Three-index conditions on a few orbitals: H₃S⁺, (8e, 7o)

The model geometry is C3v, with these bond lengths in Å: each S–H 1.36. Angle: H1–S–H2 95°. H is the Coulomb Hamiltonian of 8 electrons in the 7 natural orbitals of a ¹A′ CASSCF/cc-pVDZ solution, with 5 inner orbitals (4 a′, 1 a″) kept full. This finite model is defined by its integrals in double precision, and its lower bounds say nothing about the continuum.

Orbitals (Cs labels; main atomic weights):
1 (a′): on S; S 3s 80%, H 1s 14%
2 (a′): σ(S–H); S 3p 75%, H 1s 23%
3 (a′): σ(S–H1); S 3p 55%, H1 1s 28%
4 (a″): σ(S–H2, S–H3); S 3p 55%, H2/H3 1s 42%
5 (a′): σ*(S–H1); S 3p 43%, H1 1s 36%
6 (a″): σ*(S–H2, S–H3); H2/H3 1s 53%, S 3p 43%
7 (a′): σ*(S–H); H 1s 55%, S 3s 19%

The determinant Φ with occupations |2222000⟩ lies at −398.9722 hartree. E is H's lowest singlet eigenvalue, in millihartree (mEh) from there, and −E will be called the correlation energy. On which orbitals must T1 and T2′ be imposed to mend the DQG lower bound?

Energy bounds are rounded outwards (lower ones down, upper ones up). The gaps and percentages that follow come from the printed numbers.

⟨H⟩ is linear in the one- and two-electron density matrices (the moments), so its minimum under conditions that every state obeys is a lower bound, here certified in interval arithmetic. The minimizing moments are called the optimum. With annihilators a, occupations n = a†a and their total N, ⟨B†B⟩ ≥ 0 for any linear combination B of monomials aa (D), a†a† (Q) or a†a (G). For aaa (T1) or a†aa (T2), the three-electron terms cancel in ⟨B†B + BB†⟩ ≥ 0. T2′ is ⟨B†B + CC†⟩ ≥ 0, where C is of type a†aa and B adds single annihilators to it. The moments are spin-invariant, and obey the sum rules ⟨X(N − 8)⟩ = ⟨XS_z⟩ = 0 for X = 1 or a†a.

Full CI (260 ¹A′ functions) gives a state Ψ with the leading weights |2222000⟩ 0.959, |2202200⟩ 0.0060, |2220020⟩ 0.0060, |2112101⟩ 0.0036, |2121011⟩ 0.0036, |2211110⟩ 0.0032 and occupations 1.994, 1.979, 1.972, 1.972, 0.031, 0.031, 0.020. Ψ proves E ≤ −56.2124 and is numerically exact, so a lower bound's gap to that is its own slack. DQG gives E ≥ −63.55 in 0.2 s, a gap of 7.3376 mEh, or 13% of the correlation energy.

Restricted to k orbitals, T1 and T2′ are matrices with one row for each operator, or k(2k² − k + 1) spin-adapted rows. The DQG optimum, with (uncertified) occupations 1.989, 1.978, 1.969, 1.969, 0.037, 0.037, 0.022, violates them by over 10⁻⁵ on 2 of the 21 pairs, 13 of the 35 triples and 31 of the 35 quadruples of orbitals. An eigenvalue is the least value of a condition's mean square over B with coefficients of norm 1. Each line below adds the conditions on one of the most violated sets to DQG, or on all sets of a size at once, as separate matrices.
orbitals | rows | lowest eigenvalue | E ≥ | DQG gap closed
{1,2} | 14 | −0.00082 | −63.53 | 0.3%
{5,7} | 14 | −0.00019 | −63.54 | 0.1%
{2,3,4} | 48 | −0.0015 | −63.45 | 1.4%
{1,2,3} | 48 | −0.0015 | −63.43 | 1.6%
{1,2,7} | 48 | −0.0012 | −63.37 | 2.5%
{1,3,5,7} | 116 | −0.0032 | −62.88 | 9.1%
{1,2,3,5} | 116 | −0.0029 | −62.98 | 7.8%
{1,2,5,7} | 116 | −0.0025 | −63.21 | 4.6%
{2,3,4,6} | 116 | −0.0025 | −63.39 | 2.2%
all pairs | 294 | – | −63.53 | 0.3%
all triples | 1680 | – | −63.11 | 6.0%
all quadruples | 4060 | – | −61.55 | 27%

Now grow the best of those quadruples, 1 [on S], 3 [σ(S–H1)], 5 [σ*(S–H1)] and 7 [σ*(S–H)], by adding each time the orbital that exposes the lowest eigenvalue. The DQG optimum violates T2′ on the set. Take B₁ = a†₅↓a₇↑a₅↑ and B₂ = a†₇↓a₇↑a₅↑ (braces are anticommutators).
rounded mean of | Ψ | DQG
{B₁†, B₁} = n₅↑(1−n₅↓)n₇↑ + (1−n₅↑)n₅↓(1−n₇↑) = n₅↓ − n₅↑n₅↓ + n₅↑n₇↑ − n₅↓n₇↑ | 0.00271 | 0.00306
{B₂†, B₂} = n₅↑n₇↑(1−n₇↓) + (1−n₅↑)(1−n₇↑)n₇↓ | 0.00289 | 0.00107
{B₁†, B₂} = −[n₅↑n₇↑ − (1−n₅↑)(1−n₇↑)]a†₇↓a₅↓ = (1 − n₅↑ − n₇↑)a†₇↓a₅↓ | −0.00235 | −0.00202
In the last column the cross term's size exceeds the Cauchy–Schwarz limit √(0.00306×0.00107) = 0.00181. For B = B₁ + 2B₂, ⟨B†B + BB†⟩ = 0.00306 + 4×0.00107 − 4×0.00202 = −0.00074, against 0.00487 in Ψ. With 116 rows on {1,3,5,7} (0.4 s), E ≥ −62.88: 9.1% of the DQG gap is closed.

Adding orbital 2, 4 or 6 would expose an eigenvalue of −0.0037, −0.00094 or −0.0031, so 2 [σ(S–H)] is next. The previous optimum violates T1 on the enlarged set. Take B₁ = a₇↑a₃↑a₂↑ and B₂ = a₅↑a₃↑a₂↑.
rounded mean of | Ψ | optimum
{B₁†, B₁} = n₂↑n₃↑n₇↑ + (1−n₂↑)(1−n₃↑)(1−n₇↑) = 1 − n₂↑ − n₃↑ − n₇↑ + n₂↑n₃↑ + n₂↑n₇↑ + n₃↑n₇↑ | 0.00350 | 0.00187
{B₂†, B₂} = n₂↑n₃↑n₅↑ + (1−n₂↑)(1−n₃↑)(1−n₅↑) | 0.00325 | 0.00158
{B₁†, B₂} = [n₂↑n₃↑ − (1−n₂↑)(1−n₃↑)]a†₇↑a₅↑ = −(1 − n₂↑ − n₃↑)a†₇↑a₅↑ | −0.00220 | −0.00212
In the last column the cross term's size exceeds the Cauchy–Schwarz limit √(0.00187×0.00158) = 0.00172. For B = B₁ + B₂, ⟨B†B + BB†⟩ = 0.00187 + 0.00158 − 2×0.00212 = −0.00079, against 0.00235 in Ψ.
The previous optimum violates T2′ on the enlarged set. Take B₁ = a†₁↓a₃↑a₂↑ and B₂ = a†₁↓a₃↑a₁↑.
rounded mean of | Ψ | optimum
{B₁†, B₁} = (1−n₁↓)n₂↑n₃↑ + n₁↓(1−n₂↑)(1−n₃↑) = n₁↓ − n₁↓n₂↑ − n₁↓n₃↑ + n₂↑n₃↑ | 0.00195 | 0.00106
{B₂†, B₂} = n₁↑(1−n₁↓)n₃↑ + (1−n₁↑)n₁↓(1−n₃↑) | 0.00110 | 0.00094
{B₁†, B₂} = [(1−n₁↓)n₃↑ − n₁↓(1−n₃↑)]a†₂↑a₁↑ = −(n₁↓ − n₃↑)a†₂↑a₁↑ | 0.00056 | 0.00139
In the last column the cross term's size exceeds the Cauchy–Schwarz limit √(0.00106×0.00094) = 0.00100. For B = B₁ − B₂, ⟨B†B + BB†⟩ = 0.00106 + 0.00094 − 2×0.00139 = −0.00078, against 0.00193 in Ψ. With 230 rows on {1,2,3,5,7} (0.9 s), E ≥ −60.93: 36% of the DQG gap is closed.

Adding orbital 4 or 6 would expose an eigenvalue of −0.0034 or −0.0041, so 6 [σ*(S–H2, S–H3)] is next. The previous optimum violates T2′ on the enlarged set. Take B₁ = a†₅↓a₆↑a₅↑ and B₂ = a†₇↓a₇↑a₆↑.
rounded mean of | Ψ | optimum
{B₁†, B₁} = n₅↑(1−n₅↓)n₆↑ + (1−n₅↑)n₅↓(1−n₆↑) = n₅↓ − n₅↑n₅↓ + n₅↑n₆↑ − n₅↓n₆↑ | 0.00290 | 0.00389
{B₂†, B₂} = n₆↑n₇↑(1−n₇↓) + (1−n₆↑)(1−n₇↑)n₇↓ | 0.00289 | 0.00249
{B₁†, B₂} = −[n₆↑ + (1−n₆↑)]a†₅↑a†₇↓a₇↑a₅↓ = −a†₅↑a†₇↓a₇↑a₅↓ | 0.00288 | 0.00321
In the last column the cross term's size exceeds the Cauchy–Schwarz limit √(0.00389×0.00249) = 0.00311. For B = 3B₁ − 4B₂, ⟨B†B + BB†⟩ = 9×0.00389 + 16×0.00249 − 24×0.00321 = −0.00219, against 0.00322 in Ψ. With 402 rows on {1,2,3,5,6,7} (1.3 s), E ≥ −59.58: 54% of the DQG gap is closed.

Orbital 4 [σ(S–H2, S–H3)] comes last. The previous optimum violates T1 on the enlarged set. Take B₁ = a₆↑a₅↑a₄↓ and B₂ = a₇↑a₅↑a₃↓.
rounded mean of | Ψ | optimum
{B₁†, B₁} = n₄↓n₅↑n₆↑ + (1−n₄↓)(1−n₅↑)(1−n₆↑) = 1 − n₄↓ − n₅↑ − n₆↑ + n₄↓n₅↑ + n₄↓n₆↑ + n₅↑n₆↑ | 0.00286 | 0.00265
{B₂†, B₂} = n₃↓n₅↑n₇↑ + (1−n₃↓)(1−n₅↑)(1−n₇↑) | 0.00226 | 0.00123
{B₁†, B₂} = [n₅↑ + (1−n₅↑)]a†₄↓a†₆↑a₇↑a₃↓ = a†₄↓a†₆↑a₇↑a₃↓ | −0.00224 | −0.00231
In the last column the cross term's size exceeds the Cauchy–Schwarz limit √(0.00265×0.00123) = 0.00181. For B = B₁ + B₂, ⟨B†B + BB†⟩ = 0.00265 + 0.00123 − 2×0.00231 = −0.00074, against 0.00064 in Ψ.
The previous optimum violates T2′ on the enlarged set. Take B₁ = a†₃↓a₅↑a₄↑, B₂ = a†₂↓a₅↑a₄↑, B₃ = a†₄↓a₇↑a₃↑ and B₄ = a†₄↓a₅↑a₃↑, with {B₁†, B₃} = {B₂†, B₃} = 0.
rounded mean of | Ψ | optimum
{B₁†, B₁} = (1−n₃↓)n₄↑n₅↑ + n₃↓(1−n₄↑)(1−n₅↑) = n₃↓ − n₃↓n₄↑ − n₃↓n₅↑ + n₄↑n₅↑ | 0.0180 | 0.0164
{B₂†, B₂} = (1−n₂↓)n₄↑n₅↑ + n₂↓(1−n₄↑)(1−n₅↑) | 0.0121 | 0.0116
{B₃†, B₃} = n₃↑(1−n₄↓)n₇↑ + (1−n₃↑)n₄↓(1−n₇↑) | 0.0115 | 0.0104
{B₄†, B₄} = n₃↑(1−n₄↓)n₅↑ + (1−n₃↑)n₄↓(1−n₅↑) | 0.0048 | 0.0031
{B₁†, B₂} = −[n₄↑n₅↑ − (1−n₄↑)(1−n₅↑)]a†₂↓a₃↓ = (1 − n₄↑ − n₅↑)a†₂↓a₃↓ | −0.0051 | −0.0048
{B₁†, B₄} = −[n₅↑ + (1−n₅↑)]a†₄↑a†₄↓a₃↓a₃↑ = −a†₄↑a†₄↓a₃↓a₃↑ | −0.0034 | −0.0034
{B₂†, B₄} = [n₅↑ + (1−n₅↑)]a†₄↑a†₄↓a₃↑a₂↓ = a†₄↑a†₄↓a₃↑a₂↓ | −0.0025 | −0.0026
{B₃†, B₄} = [n₃↑(1−n₄↓) − (1−n₃↑)n₄↓]a†₇↑a₅↑ = (n₃↑ − n₄↓)a†₇↑a₅↑ | −0.0044 | −0.0048
For B = B₁ + B₂ + B₃ + 3B₄, the last column gives ⟨B†B + BB†⟩ = 0.0164 + 0.0116 + 0.0104 + 9×0.0031 − 2×0.0048 − 6×0.0034 − 6×0.0026 − 6×0.0048 = −0.0081, against 0.0128 in Ψ. With 644 rows on {1,2,3,4,5,6,7} (2.9 s), E ≥ −56.2721: 99.2% of the DQG gap is closed, and 0.0597 mEh (0.11% of the correlation energy) is left.

Leaving one orbital out loses part of the full gain, from DQG to T1 and T2′ on all orbitals:
orbital | occupation in Ψ | E ≥ | share of the full gain lost
1 [on S] | 1.994 | −61.46 | 71%
2 [σ(S–H)] | 1.979 | −60.43 | 57%
3 [σ(S–H1)] | 1.972 | −60.39 | 57%
4 [σ(S–H2, S–H3)] | 1.972 | −59.58 | 45%
5 [σ*(S–H1)] | 0.031 | −60.23 | 54%
6 [σ*(S–H2, S–H3)] | 0.031 | −59.42 | 43%
7 [σ*(S–H)] | 0.020 | −60.16 | 53%

So 6 of the 7 orbitals, with 62% of the rows, bring 55% of what all 7 gain.